Ten spin-polarized electrons on Haldane's sphere at 2l = 27 with V₁ and V₃ repulsion

N = 10 spin-polarized electrons share the 28 orbitals of one Landau level on a sphere, a finite shell with l = 27/2. That is the value 2l = (5/2) N + 2 of the conjugate Read–Rezayi ν = 2/5 state. With n_m the number of pairs of angular momentum 2l − m (m odd), and Haldane's pseudopotentials V_m as coefficients,
H = n₁ + 0.75 n₃.
Bound the ground-state energy E.

Bounds are rounded outwards (lower ones down, upper ones up), and the certificate's constant down. Gaps come from the printed numbers.

The 14 numbers n_m ≥ 0 sum to 45. Spread evenly over the pair states they give 10.68, the mean energy of all 1.3×10⁷ states. The occupations 1100000000011111100000000011 of the L_z orbitals give E ≤ 6.65. An unrestricted determinant (0.2 s) gives E ≤ 6.56. The best vector in 246,448 occupation states (30 s) gives E ≤ 5.32. Gaps to the best upper bound are given as shares of the 5.36 gained below that mean.

Minimizing ⟨H⟩ over mean n_m, under conditions that every state obeys, bounds E from below. The rank-k density multipole has the square G_k = 10 + 2 Σ R_k(m) n_m ≥ 0, where the 6j symbol in R_k(m) = 28(−1)^m{27/2 27/2 27−m; 27/2 27/2 k} makes it a polynomial in x = (27 − m)(28 − m)/391.5 − 1: R₁ = x, R₂ = (783 x² + 2 x − 261)/520.
The G_k with k ≤ 2 leave the bound at the trivial 0.
With G₁, …, G₃ alone, the minimum 1.07 has n₁ ≈ 1.07, n₅ ≈ 24.65, n₁₅ ≈ 6.80 and n₁₇ ≈ 12.47, where R₃ ≈ 0.072, −0.384, 0.363, 0.154 and G₁ = G₂ = G₃ = 0. Dually, with rounded multipliers, every V_m ≥ 0.2039 + 0.6077 R₁ + 0.6403 R₂ + 0.3736 R₃, and Σ R_k n_m ≥ −5, so E ≥ 45·0.2039 − 5·1.6216 ≥ 1.06.
With G₁, …, G₄ alone, the minimum 1.22 has n₁ ≈ 1.22, n₅ ≈ 24.16, n₁₅ ≈ 11.75, n₁₇ ≈ 6.75 and n₂₇ ≈ 1.11, where R₄ ≈ −0.235, 0.071, −0.410, −0.401, 1.000 and G₁ = G₂ = G₃ = G₄ = 0. Dually, again with rounded multipliers, every V_m ≥ 0.2267 + 0.5941 R₁ + 0.6678 R₂ + 0.4172 R₃ + 0.1168 R₄, so E ≥ 45·0.2267 − 5·1.7959 ≥ 1.22.
With G₁, …, G₈ alone, the minimum 1.43 has n₁ ≈ 1.44, n₅ ≈ 23.16, n₁₁ ≈ 3.65, n₁₃ ≈ 2.02, n₁₇ ≈ 11.92 and n₁₉ ≈ 2.81, where R₈ ≈ −0.318, −0.292, −0.223, −0.210, 0.305, −0.068 and G₁ = G₂ = G₃ = G₇ = G₈ = 0.
With G₁, …, G₁₀ alone, the minimum 1.48 has n₁ ≈ 1.49, n₅ ≈ 22.92, n₉ ≈ 0.444, n₁₁ ≈ 3.95, n₁₅ ≈ 3.75, n₁₇ ≈ 8.26 and n₁₉ ≈ 4.20, where R₉ ≈ −0.213, −0.058, −0.210, −0.126, 0.100, −0.298, −0.159 and G₁ = G₂ = G₃ = G₇ = G₈ = G₉ = 0.
Each row gives the bound, and the multipole that its minimum violates most, both from unrounded n_m.
conditions | E ≥ | gap | worst multipole | time
G_k, k ≤ 2 | 0.00 | 99% | G₁₇ = −26 | <1 ms
G_k, k ≤ 3 | 1.07 | 79% | G₁₅ = −8.3 | 1 ms
G_k, k ≤ 4 | 1.22 | 76% | G₇ = −12 | 1 ms
G_k, k ≤ 5 | 1.22 | 76% | G₇ = −12 | 2 ms
G_k, k ≤ 6 | 1.22 | 76% | G₇ = −12 | 2 ms
G_k, k ≤ 8 | 1.43 | 73% | G₁₅ = −7.2 | 3 ms
G_k, k ≤ 10 | 1.48 | 72% | G₁₅ = −4.1 | 4 ms
G_k, k ≤ 12 | 1.48 | 72% | G₁₅ = −4.1 | 5 ms
G_k, k ≤ 16 | 1.98 | 62% | all ≥ 0 | 10 ms

A rounded certificate for the full linear program subtracts
0.314 G₁ + 0.2766 G₂ + 0.1514 G₃ + 0.0367 G₇ + 0.0034 G₁₃ + 0.0673 G₁₄ + 0.0789 G₁₅ + 0.0598 G₁₆
from H, leaving the constant −9.8810 and pair energies ≥ 0.2636. So E ≥ 45·0.2636 − 9.8810 ≥ 1.98. The best trial state's excess of 3.34 over that sits, by unrounded values, in n₃ (26%), G₃ (19%), G₂ (13%), G₁₅ (10%), G₁₄ (9%) and G₁₆ (9%), with the other 14% in smaller terms.

For cubic O, O†O + OO† has no three-body part, so it constrains the n_m too. Its positivity for O = a†a†a† (T1: 36 blocks up to 5×5, 70 ms) leaves the bound as it is. Adding O = a†a†a (T2: 40 blocks up to 14×14, 0.2 s) gives 4.14 (gap 22%). In all, 4.14 ≤ E ≤ 5.32, with the lower bound from the run with T2, whose own certificate isn't printed.

The mean n_m for m ≤ 19 at each optimum, and the structure factor from all the unrounded n_m (uncertified):
m | x | spread evenly | linear program | + T1, T2 | best trial
1 | 0.79 | 6.31 | 1.99 | 3.57 | 3.30
3 | 0.53 | 5.83 | 0 | 0.78 | 2.69
5 | 0.29 | 5.36 | 19.78 | 12.44 | 10.32
7 | 0.07 | 4.88 | 1.98 | 5.08 | 5.16
9 | −0.13 | 4.40 | 4.23 | 5.53 | 4.93
11 | −0.31 | 3.93 | 0.34 | 3.53 | 3.66
13 | −0.46 | 3.45 | 0 | 1.77 | 2.76
15 | −0.60 | 2.98 | 7.23 | 2.79 | 3.14
17 | −0.72 | 2.50 | 3.64 | 3.16 | 3.04
19 | −0.82 | 2.02 | 3.73 | 2.21 | 2.26
G_k/10 for k = 1, …, 12, linear program: 0, 0, 0, 0.65, 2.92, 0.88, 0, 0.21, 0.54, 1.49, 2.24, 1.52.
+ T1, T2: 0.01, 0.11, 0.27, 1.44, 1.50, 0.65, 0.36, 0.39, 0.65, 1.26, 1.57, 1.05.
Best trial: 0.003, 0.16, 0.41, 1.15, 1.37, 0.80, 0.54, 0.53, 0.75, 1.08, 1.26, 0.93.

With the same H and other fluxes:
2l | E ≥ | E ≤
25 | 5.20 | 6.30
26 | 4.66 | 5.83
27 | 4.14 | 5.32
28 | 3.62 | 4.88
The cusp E(26) + E(28) − 2E(27) lies between −2.36 and 2.43, which leaves its sign open.